Testing second-order perturbation theory for a three-term power-law potential on the half-line

(a) A particle on the half-line x > 0, with ψ(0) = 0, has H = −d²/dx² + V with V = x²/5 + x − 2/x (ħ²/2m = 1). E₀ is its lowest energy. Let C be the energy through second order in P = x²/5 + x. First order is too high and the second-order term is negative, which suggests E₀ ≥ C. Prove or refute this.
(b) As in (a), with V = x²/5 + x − 4/x.

Bounds are rounded outwards (lower ones down, upper ones up), and in the proof C is rounded towards E₀. Gaps and percentages come from the rounded numbers as printed.

(a) Writing ψ = xf(x) makes f a radial function in 3 dimensions, with ∇²f = f″ + 2f′/x and weight x².

Without P the state is φ = e^(−x), at energy −1. Averaging over the normalized φ², ⟨xⁿ⁺¹⟩/⟨xⁿ⟩ = (n + 3)/2, so ⟨x⟩ = 3/2, ⟨x²⟩ = 3, ⟨x³⟩ = 15/2, ⟨x⁴⟩ = 45/2 and ⟨x⁵⟩ = 315/4. Then the first order is ⟨x²/5 + x⟩ = 3/5 + 3/2 = 21/10. The correction gφ solves −∇²g + 2g′ = −x²/5 − x + 21/10, and matching powers gives g = −x³/30 − 7x²/20. The second order is
  ⟨g(P − 21/10)⟩ = ⟨−x⁵/150 − 31x⁴/300 − 7x³/25 + 147x²/200⟩ = −21/40 − 93/40 − 21/10 + 441/200 = −549/200
so C = −1 + 21/10 − 549/200 = −329/200 = −1.645.

For real W(x), integrating ‖f′ + Wf‖² by parts gives H = A†A + U, with A = d/dx + W and U = V + div W − W², where div W = W′ + 2W/x (it is enough to treat f that vanish near x = 0). As A†A ≥ 0, E₀ ≥ inf U, and a number lies under U if the difference can be written with no negative term. With W = a, U = x²/5 + x − a² + (2a − 2)/x, and inf U is largest near a = 1.35. For W = 3/2,
  div W = 3/x and W² = 9/4
  U = x²/5 + x − 9/4 + 1/x
  x(U + 1/4) = x³/5 + x² − 2x + 1 = (x − 1)² + x³/5 ≥ 0
so E₀ ≥ −1/4 = −0.25. That exceeds C, so the claim is true here.

Upper bound. The mean energy of any trial state is at least E₀. The state f = e^(−ax) has ⟨xⁿ⁺¹⟩/⟨xⁿ⟩ = (n + 3)/(2a), and kinetic energy a². So ⟨H⟩ = a² + 3/(5a²) + 3/(2a) − 2a, which has a minimum near a = 1.51, and a = 3/2 gives E₀ ≤ 9/4 + 4/15 + 1 − 3 = 31/60 < 0.517.

A more flexible state does better. Take f = (1 + 2x)φ with φ = e^(−9x/4), so that f′/φ = −9x/2 − 1/4. Averaging over the normalized φ², ⟨xⁿ⁺¹⟩/⟨xⁿ⟩ = 2(n + 3)/9, so ⟨1/x⟩ = 9/4, ⟨x⟩ = 2/3, ⟨x²⟩ = 16/27, ⟨x³⟩ = 160/243 and ⟨x⁴⟩ = 640/729. Then
  norm = ⟨4x² + 4x + 1⟩ = 64/27 + 8/3 + 1 = 163/27
  kinetic = ⟨81x²/4 + 9x/4 + 1/16⟩ = 12 + 3/2 + 1/16 = 217/16
  potential = ⟨4x⁴/5 + 24x³/5 + 21x²/5 − 7x − 8 − 2/x⟩ = 512/729 + 256/81 + 112/45 − 14/3 − 8 − 9/2 = −78841/7290
and E₀ ≤ (217/16 − 78841/7290)/(163/27) < 0.456.

So −0.250 ≤ E₀ ≤ 0.456, a gap of 33% of the kinetic energy (2.16). Numerically (uncertified) E₀ ≈ 0.4435. On the same scale the lower bound misses it by 32%, and the upper bounds 0.517 and 0.456 by 3.4% and 0.58%. C = −1.645 lies below the numerical E₀ by 97% of that scale.

(b) Without P the state is φ = e^(−2x), at energy −4. Averaging over the normalized φ², ⟨xⁿ⁺¹⟩/⟨xⁿ⟩ = (n + 3)/4, so ⟨x⟩ = 3/4, ⟨x²⟩ = 3/4, ⟨x³⟩ = 15/16, ⟨x⁴⟩ = 45/32 and ⟨x⁵⟩ = 315/128. Then the first order is ⟨x²/5 + x⟩ = 3/20 + 3/4 = 9/10. The correction gφ solves −∇²g + 4g′ = −x²/5 − x + 9/10, and matching powers gives g = −x³/60 − 3x²/20. The second order is
  ⟨g(P − 9/10)⟩ = ⟨−x⁵/300 − 7x⁴/150 − 27x³/200 + 27x²/200⟩ = −21/2560 − 21/320 − 81/640 + 81/800 = −1269/12800
so C = −4 + 9/10 − 1269/12800 < −3.1991.

With W = bx + a, U = (1/5 − b²)x² + (1 − 2ab)x + 3b − a² + (2a − 4)/x, and inf U is largest near a = 2.00 and b = 0.290. For W = 3x/10 + 2,
  div W = 9/10 + 4/x and W² = 9x²/100 + 6x/5 + 4
  U = 11x²/100 − x/5 − 31/10
  U + 351/110 = 11x²/100 − x/5 + 1/11 = (11/100)(x − 10/11)² ≥ 0
so E₀ ≥ −351/110 > −3.1910. That exceeds C, so the claim is true here.

Upper bound. The state f = e^(−ax) has ⟨xⁿ⁺¹⟩/⟨xⁿ⟩ = (n + 3)/(2a), and kinetic energy a². So ⟨H⟩ = a² + 3/(5a²) + 3/(2a) − 4a, which has a minimum near a = 2.21, and a = 9/4 gives E₀ ≤ 81/16 + 16/135 + 2/3 − 9 = −6809/2160 < −3.1523.

A more flexible state does better. Take f = (1 + 14x/15)φ with φ = e^(−14x/5), so that f′/φ = −196x/75 − 28/15. Averaging over the normalized φ², ⟨xⁿ⁺¹⟩/⟨xⁿ⟩ = 5(n + 3)/28, so ⟨1/x⟩ = 14/5, ⟨x⟩ = 15/28, ⟨x²⟩ = 75/196, ⟨x³⟩ = 1875/5488 and ⟨x⁴⟩ = 28125/76832. Then
  norm = ⟨196x²/225 + 28x/15 + 1⟩ = 1/3 + 1 + 1 = 7/3
  kinetic = ⟨38416x²/5625 + 10976x/1125 + 784/225⟩ = 196/75 + 392/75 + 784/225 = 2548/225
  potential = ⟨196x⁴/1125 + 56x³/45 + 31x²/15 − 559x/225 − 112/15 − 4/x⟩ = 25/392 + 125/294 + 155/196 − 559/420 − 112/15 − 56/5 = −5241/280
and E₀ ≤ (2548/225 − 5241/280)/(7/3) < −3.1686.

So −3.1910 ≤ E₀ ≤ −3.1686, a gap of 0.46% of the kinetic energy (4.84). Numerically (uncertified) E₀ ≈ −3.16978. On the same scale the lower bound misses it by 0.44%, and the upper bounds −3.1523 and −3.1686 by 0.36% and 0.024%. C ≈ −3.19914 lies below the numerical E₀ by 0.61% of that scale.